The zero-point energy of springs on an infinite decorated chain of three sites per cell

Each site has a position x and a momentum p = −i∂/∂x. H is the sum of h over all shifts of the site numbers by multiples of 3. Enclose the ground-state energy per cell, e₀, for
  (a) 2h = p₁² + p₂² + p₃² + 2x₁² + x₂² + 2x₃² + (x₁ − x₂)² + 3(x₁ − x₄)² + 3(x₂ − x₃)² + (x₂ − x₆)² + (x₃ − x₅)²
  (b) 2h = p₁² + p₂² + p₃² + 2x₁² + 3x₂² + 2x₃² + 4(x₁ − x₂)² + 2(x₁ − x₄)² + 3(x₂ − x₃)² + 3(x₂ − x₆)² + 4(x₃ − x₅)²

Bounds are rounded outwards (lower ones down, upper ones up), and the rounded matrix W has its diagonal lowered where the proof needs it. Percentages come from the rounded numbers as printed.

(a) The potential is xᵀKx/2, with K = {K₁₁ = 9, K₁₂ = −1, K₁₄ = −3, K₂₂ = 7, K₂₃ = −3, K₂₆ = −1, K₃₃ = 7, K₃₅ = −1}, symmetric and periodic, with traces taken per cell. Dropping the springs gives e₀ ≥ 1/2 + √2 ≥ 1.9142, and a product of Gaussians gives e₀ ≤ ½Σ√Kᵢᵢ = 3/2 + √7 ≤ 4.1458. The exact answer is ½ tr √K, so let W be a rounded, symmetric √K. With A = ∇ + Wx and R = K − W², 2H = A†·A + ΣWᵢᵢ + xᵀRx. If R is diagonally dominant then R ⪰ 0, and ½ tr W is a lower bound. The energy of the state exp(−xᵀWx/2) exceeds that by ¼ tr(RW⁻¹), which is at most (tr R)/(4w) if W ⪰ w > 0.

Keeping only the diagonal and the bonds, take W = {W₁₁ = 2.5, W₁₂ = −0.2, W₁₄ = −0.5, W₂₂ = 2.3, W₂₃ = −0.6, W₂₆ = −0.2, W₃₃ = 2.3, W₃₅ = −0.2}.
Then R = {R₁₁ = 2.21, R₁₂ = −0.04, R₁₃ = −0.12, R₁₄ = −0.5, R₁₅ = −0.1, R₁₆ = −0.04, R₁₇ = −0.25, R₂₂ = 1.23, R₂₃ = −0.24, R₂₄ = −0.1, R₂₅ = −0.24, R₂₆ = −0.08, R₂₈ = −0.04, R₃₃ = 1.27, R₃₄ = −0.04, R₃₅ = −0.08, R₃₆ = −0.24, R₃₉ = −0.04}, whose diagonal dominates by 0.27, 0.03, 0.11. So e₀ ≥ 3.55. Gershgorin's discs give w = 1.1, and e₀ ≤ 3.55 + 4.71/(4·1.1) = 2033/440 ≤ 4.6205, which does not improve on the earlier upper bound.

Take W = {W₁₁ = 2.7, W₁₂ = −0.2, W₁₃ = −0.05, W₁₄ = −0.55, W₁₇ = −0.05, W₂₂ = 2.35, W₂₃ = −0.6, W₂₅ = −0.05, W₂₆ = −0.2, W₃₃ = 2.35, W₃₅ = −0.2, W₃₆ = −0.05}.
Then R = {R₁₁ = 1.0575, R₁₂ = −0.02, R₁₃ = 0.1325, R₁₄ = −0.085, R₁₅ = −0.13, R₁₆ = −0.07, R₁₇ = −0.0325, R₁₈ = −0.01, R₁₉ = −0.0025, R₁,₁₀ = −0.055, R₁,₁₃ = −0.0025, R₂₂ = 0.9925, R₂₃ = −0.23, R₂₄ = −0.13, R₂₅ = −0.005, R₂₆ = −0.12, R₂₇ = −0.01, R₂₈ = −0.0425, R₂₉ = −0.02, R₃₃ = 1.03, R₃₄ = −0.07, R₃₅ = −0.12, R₃₆ = −0.005, R₃₇ = −0.0025, R₃₈ = −0.02, R₃₉ = −0.0425}, whose diagonal dominates by 0.13, 0.0875, 0.1475. So e₀ ≥ 3.7. Gershgorin's discs give w = 1.05, and e₀ ≤ 3.7 + 3.08/(4·1.05) = 133/30 ≤ 4.4334, which does not improve on the earlier upper bound.

Hence 3.7 ≤ e₀ ≤ 4.1458, a gap of 20% of the upper bound on what the springs add (4.1458 − 1.9142 = 2.2316). Numerically (uncertified) e₀ ≈ 4.0045, so the lower bound has 68% of the slack.

(b) Now K = {K₁₁ = 10, K₁₂ = −4, K₁₄ = −2, K₂₂ = 17, K₂₃ = −3, K₂₆ = −3, K₃₃ = 12, K₃₅ = −4}. Without springs, e₀ ≥ √2 + √3/2 ≥ 2.2802, and a product of Gaussians gives e₀ ≤ ½Σ√Kᵢᵢ = √3 + √10/2 + √17/2 ≤ 5.3748.

Keeping only the diagonal and the bonds, take W = {W₁₁ = 2.6, W₁₂ = −0.6, W₁₄ = −0.3, W₂₂ = 3.6, W₂₃ = −0.4, W₂₆ = −0.4, W₃₃ = 2.8, W₃₅ = −0.6}.
Then R = {R₁₁ = 2.7, R₁₂ = −0.28, R₁₃ = −0.24, R₁₄ = −0.44, R₁₅ = −0.18, R₁₆ = −0.24, R₁₇ = −0.09, R₂₂ = 3, R₂₃ = −0.44, R₂₄ = −0.18, R₂₅ = −0.4, R₂₆ = −0.44, R₂₈ = −0.24, R₃₃ = 3.48, R₃₄ = −0.36, R₃₅ = −0.16, R₃₆ = −0.4, R₃₉ = −0.24}, whose diagonal dominates by 0.16, 0.04, 0.32. So e₀ ≥ 4.5. Gershgorin's discs give w = 1.4, and e₀ ≤ 4.5 + 9.18/(4·1.4) = 1719/280 ≤ 6.1393, which does not improve on the earlier upper bound.

Take W = {W₁₁ = 2.9, W₁₂ = −0.6, W₁₃ = −0.05, W₁₄ = −0.35, W₁₅ = −0.05, W₁₆ = −0.05, W₂₂ = 3.75, W₂₃ = −0.45, W₂₄ = −0.05, W₂₅ = −0.05, W₂₆ = −0.45, W₂₈ = −0.05, W₃₃ = 3.15, W₃₄ = −0.05, W₃₅ = −0.55, W₃₆ = −0.05, W₃₉ = −0.05}.
Then R = {R₁₁ = 0.9725, R₁₂ = −0.1225, R₁₃ = −0.0575, R₁₄ = −0.035, R₁₅ = 0.04, R₁₆ = −0.0125, R₁₇ = −0.1275, R₁₈ = −0.0775, R₁₉ = −0.045, R₁,₁₁ = −0.0025, R₁,₁₂ = −0.0025, R₂₂ = 1.855, R₂₃ = −0.03, R₂₄ = 0.045, R₂₅ = −0.14, R₂₆ = −0.0275, R₂₇ = −0.0725, R₂₈ = 0.1225, R₂₉ = −0.0925, R₂,₁₀ = −0.0025, R₂,₁₁ = −0.005, R₂,₁₂ = −0.045, R₂,₁₄ = −0.0025, R₃₃ = 1.3525, R₃₄ = −0.0725, R₃₅ = −0.3275, R₃₆ = −0.145, R₃₇ = −0.05, R₃₈ = −0.1025, R₃₉ = 0.0625, R₃,₁₀ = −0.0025, R₃,₁₁ = −0.055, R₃,₁₂ = −0.005, R₃,₁₅ = −0.0025}, whose diagonal dominates by 0.0425, 0.2725, 0. So e₀ ≥ 4.9. Gershgorin's discs give w = 1.35, and e₀ ≤ 4.9 + 4.18/(4·1.35) = 766/135 ≤ 5.6741, which does not improve on the earlier upper bound.

Hence 4.9 ≤ e₀ ≤ 5.3748, a gap of 15% of the upper bound on what the springs add (5.3748 − 2.2802 = 3.0946). Numerically e₀ ≈ 5.2132, so the lower bound has 66% of the slack.